Anticommutation bounds for the XY model on a wheel of 6 with spokes to alternate sites

With Pauli matrices X, Y, Z on 7 sites, H is the sum of
4XᵢXⱼ + YᵢYⱼ on i–j = 1–2, 1–6, 1–7, 2–3, 3–4, 3–7, 4–5, 5–6, 5–7
Bound its lowest eigenvalue E₀.

Bounds, including those on the stars' eigenvalues, are rounded outwards (lower ones down, upper ones up). Percentages come from the printed bounds.

The 18 terms alone give E₀ ≥ −9×4 − 9×1 = −45. If strings P anticommute in pairs, (Σ cP)² = Σ c². Split H into such groups, and add up their minima:
  4X₁X₂ + Y₁Y₇ ≥ −√17
  Y₁Y₂ + 4X₂X₃ ≥ −√17
  4X₁X₆ + Y₅Y₆ ≥ −√17
  Y₁Y₆ + 4X₁X₇ ≥ −√17
  Y₂Y₃ + 4X₃X₄ ≥ −√17
  Y₃Y₄ + 4X₄X₅ ≥ −√17
  4X₃X₇ + Y₅Y₇ ≥ −√17
  Y₃Y₇ + 4X₅X₇ ≥ −√17
  Y₄Y₅ + 4X₅X₆ ≥ −√17
So E₀ ≥ −9×√17 ≥ −37.108.

Or split H into stars, each with half of each of one site's bonds. Their lowest eigenvalues are at least −6.106 for {1,3,5,7} and −4.124 for {2,4,6}, so E₀ ≥ −36.796.

From above, take a stabilizer state with X₁X₂ = X₁X₆ = X₁X₇ = X₂X₃ = X₃X₄ = X₄X₅ = −1. Then X₃X₇ = X₁X₂·X₁X₇·X₂X₃ = −1, X₅X₆ = X₁X₂·X₁X₆·X₂X₃·X₃X₄·X₄X₅ = −1 and X₅X₇ = X₁X₂·X₁X₇·X₂X₃·X₃X₄·X₄X₅ = −1. The other 9 terms average 0, as each anticommutes with one of these (Y₁Y₂ with X₁X₆, Y₁Y₆ with X₁X₂, Y₁Y₇ with X₁X₂, Y₂Y₃ with X₁X₂, Y₃Y₄ with X₂X₃, Y₃Y₇ with X₁X₇, Y₄Y₅ with X₃X₄, Y₅Y₆ with X₁X₆, …). So E₀ ≤ −9×4 = −36.

Diagonalization certifies −36.34814 ≤ E₀ ≤ −36.34813. Relative to that upper bound, the groups are 2.1% off, the stars 1.2% and the stabilizer state 0.96%. A moment bound minimizes ⟨H⟩ requiring only ⟨O†O⟩ ≥ 0, for O in the span of 1 and:
  the 21 single Paulis (18 moments after symmetry): no gain over −45
  the 18 terms, knowing only which anticommute (Lovász): E₀ ≥ −37.108, 2.1% off
  the terms, with their true products (27 moments): E₀ ≥ −37.108, 2.1% off
  + all strings on a site or bond (90 moments): E₀ ≥ −36.451, 0.28% off
  + products of touching terms (144 moments, 0.2 s): E₀ ≥ −36.3492, 0.0029% off
  + products of any two terms (200 moments, 0.9 s): E₀ ≥ −36.3482, <0.001% off

Uncertified means of each type of term:
term | Lovász | last relaxation | a ground state
XX | −0.970 | −0.990 | −0.990
YY | −0.242 | −0.078 | −0.078